Three spinless fermions in a triple well, in one dimension

Three spinless fermions (ħ = m = 1) move in the continuum on the whole line, in the potential v(x) = −5/cosh²((x + 2.75)/0.75) − 6/cosh²((x + 0.25)/0.75) − 6/cosh²((x − 2.75)/0.75). They have the Gaussian repulsion w(r) = exp(−4r²). E is the lowest level, and E′ the second level.

Bounds, including those on v, orbital energies and Onsager's cost, are rounded outwards (lower ones down, upper ones up). Gaps come from the printed numbers.

Cutting the line at ±8 with Neumann conditions can only lower E, and v ≥ −0.001 outside. With one, two or three particles out there, their repulsion dropped and the rest bounded as below, the energy is at least −8.266 − 0.001 = −8.267, −4.160 − 2 × 0.001 = −4.162 or −3 × 0.001 = −0.003. So a lower bound for |x| < 8 holds on the whole line, up to −8.267.

Inside the cuts, orbitals 1 to 5 have energies of at least −4.159761, −4.105712, −3.351043, −1.485486, −1.165924. Dropping w gives E ≥ −4.159761 − 4.105712 − 3.351043 = −11.616516.

Onsager: w is positive definite, so the three particles with countercharges 0.6, 0.6 and 0.6 at −2.75, −0.25 and 2.75 have energy ≥ 0, self-terms included. In place of their repulsion, v gains 0.6w(|x + 2.75|) + 0.6w(|x + 0.25|) + 0.6w(|x − 2.75|), at a cost of ½(3 + 0.6² + 0.6² + 0.6²)w(0) + 0.36w(2.5) + 0.36w(3) + 0.36w(5.5) ≤ 2.041. The new levels inside the cuts give E ≥ −3.772 − 3.711 − 2.976 − 2.041 = −12.500, worse than dropping w.

A preliminary trial state gives E ≤ −11.61. Bazley's inequality w ≥ P[P(w + c)⁻¹P]⁻¹P − c holds for any projection P and shift c > 0. If P keeps the orbital products with energy under the cutoff −11.61 + 3c, all others stay at or above −11.61, and a finite matrix gives the bound. Projected singly, the pairs in the orbitals (1,2,3), even or odd under exchange, would trade means for harmonic means:
pair | number | ⟨w⟩ | 1/⟨1/(w + 0.7)⟩ − 0.7
(1,2) odd | 1 | 0.0399 − 0.0398 ≈ 0.0001 | 0.0001
(1,3) odd | 1 | 0.0068 − 0.0052 ≈ 0.0016 | 0.0012
(2,3) odd | 1 | 0.0003 − 0.0002 ≈ 0.0001 | 0.0001
First order is about −11.616516 + 0.0001 + 0.0016 + 0.0001 ≈ −11.6147. The cutoff −9.51 keeps two states and gives −11.616. The best trial state's main configurations in the first eight orbitals have these uncertified weights.
orbitals | energy | in that matrix's lowest state | in the best trial state
(1,2,3) | −4.159761 − 4.105712 − 3.351043 = −11.616516 | 1.0000 | 1.0000
all others | – | under 0.0005 | under 0.0005

Rayleigh–Ritz with walls at ±8 gives upper bounds, and gaps are relative to w's effect, 0.00170.
c | cutoff | Neumann states | lower | upper | gap | time
0.7 | −9.51 | 2 | −11.61521 | −11.61477 | 26% | 30 ms
1 | −8.61 | 8 | −11.61511 | −11.61478 | 19% | 40 ms
2 | −5.61 | 41 | −11.61496 | −11.61479 | 10% | 50 ms
3 | −2.61 | 175 | −11.614897 | −11.614807 | 5.3% | 80 ms
5 | 3.39 | 758 | −11.614851 | −11.614818 | 1.9% | 0.35 s
With fewer states, Neumann cuts at ±3 give −12.818 inside but only −16.152 outside, and walls there give −8.411. Neumann cuts at ±4 give −11.699 inside and −9.102 outside, and walls there give −11.537. Altogether −11.614851 ≤ E ≤ −11.614818.

The same method encloses the other states.
state | bound without w (inside the cuts) | main orbitals and weight | lower | upper | minus E
second level | −9.750959 | (1,2,4), over 99% | −9.6619 | −9.6601 | [1.952918, 1.954751]
third level | −9.431397 | (1,2,5), 99% | −9.3350 | −9.3331 | [2.279818, 2.281751]

Other repulsions give:
w | E | E′ − E
0.1 exp(−4r²) | [−11.61635, −11.61633] | [1.87486, 1.87495]
0.25 exp(−4r²) | [−11.61609, −11.61607] | [1.88847, 1.88885]
0.5 exp(−4r²) | [−11.61568, −11.61564] | [1.91014, 1.91158]
1.5 exp(−4r²) | [−11.61418, −11.61399] | [1.98739, 1.99678]